Hydrogen in a lens-shaped cavity and an electric field

Hard paraboloids keep an electron to r + z < 4 and r − z < 12, with H = −½∇² − 1/r − 0.05z, in atomic units. Enclose E, the lowest level with L_z = 1, in the 3D continuum.

Bounds are rounded outwards (lower ones down, upper ones up), as are the least and greatest ratios before they are added. Gaps come from the printed numbers.

The cavity runs from z = −6 to 2, so the free atom gives E ≥ −0.125 − 0.1.

With ξ = r + z, η = r − z and ψ = (x + iy) f(ξ)g(η), r(H − ε)ψ/ψ = α(ξ) + β(η) − 1, where
  αf = −ξf″ − 2f′ + (−0.0125ξ² − ½εξ)f,
  βg = −ηg″ − 2g′ + (0.0125η² − ½εη)g.
For positive f and g that vanish at the wall, min α + min β ≥ 1 proves E ≥ ε, and max α + max β ≤ 1 proves E ≤ ε, since (H − ε)ψ/ψ then has one sign (Barta). Put ξ = 4t in f and η = 12t in g, with derivatives in t from now on. When a quotient's numerator and denominator are expanded in t^j(1 − t)^(n − j), it is a weighted mean of the ratios of their coefficients.

At ε = 0.15:
  αf = −0.25t f″ − 0.5f′ − (0.3t + 0.2t²)f, and a finite α needs f″(1) = −2f′(1),
  f = (1 − t)(17 − 10t + t²) = 17 − 27t + 11t² − t³,
  α = (13.5 − 8.1t − 0.4t² + 1.7t³ − 0.2t⁴)/(17 − 10t + t²),
  with ratios 13.5/17 ≈ 0.7941, 45.9/58 ≈ 0.7914, 56.3/73 ≈ 0.7712, 30.6/40 ≈ 0.7650, 6.5/8 ≈ 0.8125.
  3βg = −0.25t g″ − 0.5g′ − (2.7t − 5.4t²)g, and a finite β needs g″(1) = −2g′(1),
  g = (1 − t)(15 − 7t − 30t² + 47t³ − 27t⁴ + 6t⁵) = 15 − 22t − 23t² + 77t³ − 74t⁴ + 33t⁵ − 6t⁶,
  β = (11 + 5t − 85.6t² + 227.7t³ − 351.9t⁴ + 326.7t⁵ − 162t⁶ + 32.4t⁷)/[3(15 − 7t − 30t² + 47t³ − 27t⁴ + 6t⁵)],
  with ratios 11/45 ≈ 0.2444, 82/294 ≈ 0.2789, 175.4/729 ≈ 0.2406, 259.7/951 ≈ 0.2731, 187.9/738 ≈ 0.2546, 87.2/351 ≈ 0.2484, 25.5/96 ≈ 0.2656, 3.3/12 ≈ 0.2750.
Since 0.765 + 0.240 > 1, E ≥ 0.15.

At ε = 0.18:
  αf = −0.25t f″ − 0.5f′ − (0.36t + 0.2t²)f,
  f = (1 − t)(33 − 17t − t² + t³) = 33 − 50t + 16t² + 2t³ − t⁴,
  α = (25 − 10.88t − 5.48t² + 3.76t³ − 0.16t⁴ − 0.2t⁵)/(33 − 17t − t² + t³),
  with ratios 25/33 ≈ 0.7576, 114.12/148 ≈ 0.7711, 201/261 ≈ 0.7701, 172.04/226 ≈ 0.7612, 72.4/96 ≈ 0.7542, 12.04/16 ≈ 0.7525.
  βg = −(1/12)t g″ − (1/6)g′ − (1.08t − 1.8t²)g,
  g = (1 − t)(3 − 8t² + 10t³ − 5t⁴ + t⁵) = 3 − 3t − 8t² + 18t³ − 15t⁴ + 6t⁵ − t⁶,
  β = (0.5 + 1.26t − 8.1t² + 20.14t³ − 28.7t⁴ + 23.4t⁵ − 10.08t⁶ + 1.8t⁷)/(3 − 8t² + 10t³ − 5t⁴ + t⁵),
  with ratios 0.5/3 ≈ 0.1667, 4.76/21 ≈ 0.2267, 9.96/55 ≈ 0.1811, 16.04/75 ≈ 0.2139, 13.56/60 ≈ 0.2260, 6.54/29 ≈ 0.2255, 1.74/8 ≈ 0.2175, 0.22/1 ≈ 0.2200.
Since 0.772 + 0.227 < 1, E ≤ 0.18.

Polynomials fitted to flatten α and β do better, and are checked exactly. Numerical solutions guide the fits and each ε. The ranges are taken at ε ≈ E, and gaps are relative to the rise 0.292 above the free level. Degree 2 gave no enclosure.
degree | range of α | range of β | lower | upper | relative gap | seconds
3 | 0.032 | 0.19 | 0.14 | 0.34 | 0.68 | 0.2
4 | 0.0071 | 0.14 | 0.146 | 0.206 | 0.21 | 0.1
6 | 3.6e-5 | 0.0056 | 0.1663 | 0.1686 | 0.0079 | 0.1
8 | 2.4e-7 | 2.7e-4 | 0.16738 | 0.16749 | 3.8e-4 | 0.2
11 | 4.1e-11 | 1.1e-6 | 0.16743499 | 0.16743543 | 1.5e-6 | 0.2
15 | 2.6e-15 | 2.6e-10 | 0.16743520662 | 0.16743520674 | 4.1e-10 | 0.2
α and β approach the separation constants 0.7733 and 0.2267 (uncertified).

Varying the coefficient of z:
coefficient of z | lower | upper
0.05 | −0.03182 | −0.03181
0 | 0.07965 | 0.07966
−0.05 | 0.16743 | 0.16744
−0.1 | 0.23411 | 0.23412
E is concave in that coefficient, so at −0.05 the chords give −1.76 ≤ ⟨z⟩ ≤ −1.33.